The second F° level of four bosons on a centre of charge 10, by projecting the repulsion

Four identical spinless bosons of unit mass and charge −1 move around a fixed charge Z = 10. In the continuum and in atomic units, H = Σᵢ(pᵢ²/2 − 10/rᵢ) + Σᵢ<ⱼ 1/rᵢⱼ. The sector F° has L = 3 and odd parity, with multiplets at E₁ ≤ E₂ ≤ …. Enclose E₂.

Bounds and ranges are rounded outwards (lower ends down, upper ends up), with the blocks' levels rounded down. The shares kept and each step's gap come from the printed numbers.

Without repulsion the orbitals lie at −50/n², and F° begins with 1s³4f at −153.125; 1s³5f at −152; 1s³6f at −151.389. So E₂ ≥ −152. As Z → ∞ the second level becomes 1s³5f. The hydrogenic Slater integrals of 1s³5f, in units of Z, are F⁰ = 5/8 for 1s²; F⁰ = 0.04000, G³ = 1.160×10⁻⁵ for 1s5f.

For a projector P on pair functions, Cauchy–Schwarz gives 1/r₁₂ ≥ P(P r₁₂ P)⁻¹P (Bazley). With a single function this replaces ⟨1/r₁₂⟩ by 1/⟨r₁₂⟩. At Z = 10 the six pairs of 1s³5f F° are:
pair | number | ⟨1/r₁₂⟩ | ⟨r₁₂⟩ | share kept
1s² S | 3 | F⁰ = 6.250 | 0.2188 | 73%
1s5f F° | 3 | F⁰ + G³/7 = 0.4000 | 3.154 | 79%
Summed over pairs, that keeps 14.7 of a repulsion of 20.0.

Let P cover all pairs from 1s, 4f–5f, so that a boson outside this set feels no repulsion. Lower all omitted orbitals of each l to the first of them, written for instance ≥6f (Fox). This comparison Hamiltonian splits into blocks. The inner block, with all four in the set, has 14 states, starting at −137.824 and −137.126. The others have infinitely degenerate levels. Here are the lowest few, one for each symmetry of the core, which is named by its largest component:
1s³ S + ≥6f: −136.286 − 50/36 ≥ −137.675
1s² S + ≥2p, ≥3d: −95.429 − 50/4 − 50/9 ≥ −113.485
The first undercuts −137.126, so E₂ ≥ −137.675.

Next we add hydrogenic shells or compact orbitals r^(l+j) exp(−20r), j = 0, 1, …, whose one-boson levels are also replaced by lower bounds. Compact (1,1) means one s and one p in all. At each step E₂ lies above the lesser of the two block columns, and below full CI in the same orbitals, all verified in interval arithmetic. Gaps are relative to 18.972, the best CI energy's rise above −152, and times leave out the integrals and the other moves.
step | added | states | inner block's second level | lowest other block | CI | gap | seconds | other moves tried, and their gaps
1 | 1s, 4f–5f | 14 | −137.126 | S + ≥6f at −137.675 | −131.773 | 31% | 0.2 | –
2 | compact (1,1) | 56 | −134.407 | S + ≥6f at −134.956 | −132.078 | 15% | 0.09 | 6f–7f: 27%
3 | compact (2,2,1) | 376 | −133.558 | S + ≥6f at −134.107 | −132.421 | 8.9% | 0.4 | 6f–7f: 11%
4 | 6f–7f | 1286 | −133.702 | S + ≥8f at −133.500 | −132.875 | 4.4% | 0.4 | compact (3,3,2,1): 6.9%
5 | compact (3,3,2,1) | 5036 | −133.445 | S + ≥8f at −133.242 | −132.990 | 2.4% | 1.3 | 8f: 4.4%
6 | compact (5,4,3,2) | 14928 | −133.341 | S + ≥8f at −133.139 | −133.024 | 1.7% | 3.5 | 8f: 2.4%
7 | compact (7,6,5,4,3) | 117168 | −133.246 | S + ≥8f at −133.043 | −133.028 | 1.1% | 31 | 8f: 1.7%
Step 4 moves the limiting block's ≥6f to ≥8f, worth 50(1/36 − 1/64) = 0.608, and the bound, now set by the inner block, gains 0.405. Thus −133.246 ≤ E₂ ≤ −133.028, from step 7.

These diagnostics are uncertified, and use unrounded values. The last CI state's repulsion of 18.0 comes mainly from the pair symmetries below. The fourth column is the share that the projection misses in each step's own CI state. The last is how far the second inner level, whichever state that then is, falls if this symmetry's repulsion is dropped.
symmetry | pairs | repulsion | missed at steps 1–7 | fall
S | 3.00 | 17.1 | 27%, 6.6%, 3.1%, 3.1%, 2.2%, 1.8%, 1.2% | 17.7
F° | 3.00 | 0.827 | 18%, 18%, 18%, 0.70%, 0.70%, 0.67%, 0.52% | 1.02
In all 0.21 is missed, 98% of it in S pairs, against a last gap of 0.218. Traces aside, the CI state (in brackets, the inner block's) has 2.999 (2.999) s and 1.000 (1.000) f bosons, and in unscreened orbitals it includes 51% (47%) 1s³6f, 36% (41%) 1s³5f and 11% (11%) 1s³4f.

The F° continuum starts at the lowest S level of three bosons, which a separate calculation puts in [−132.06, −132.05]. So E₂ is bound by 0.96 to 1.20. Step 7's other eigenvalues put E₁ in [−133.799, −133.579]. With the inner block's next level in place of its second, the best step gives only E₃ ≥ −133.043, which proves no gap above E₂.

Beyond first order, Δ = E₂ + (38/25)Z² − 1.99500Z lies in [−1.196, −0.978]. Projection and CI at other charges give:
Z = 6 (1s, 4f–10f + 14 compact): E₂ in [−43.888, −43.724], Δ in [−1.138, −0.974]
Z = 18 (1s, 4f–6f + 25 compact): E₂ in [−458.025, −457.508], Δ in [−1.455, −0.938]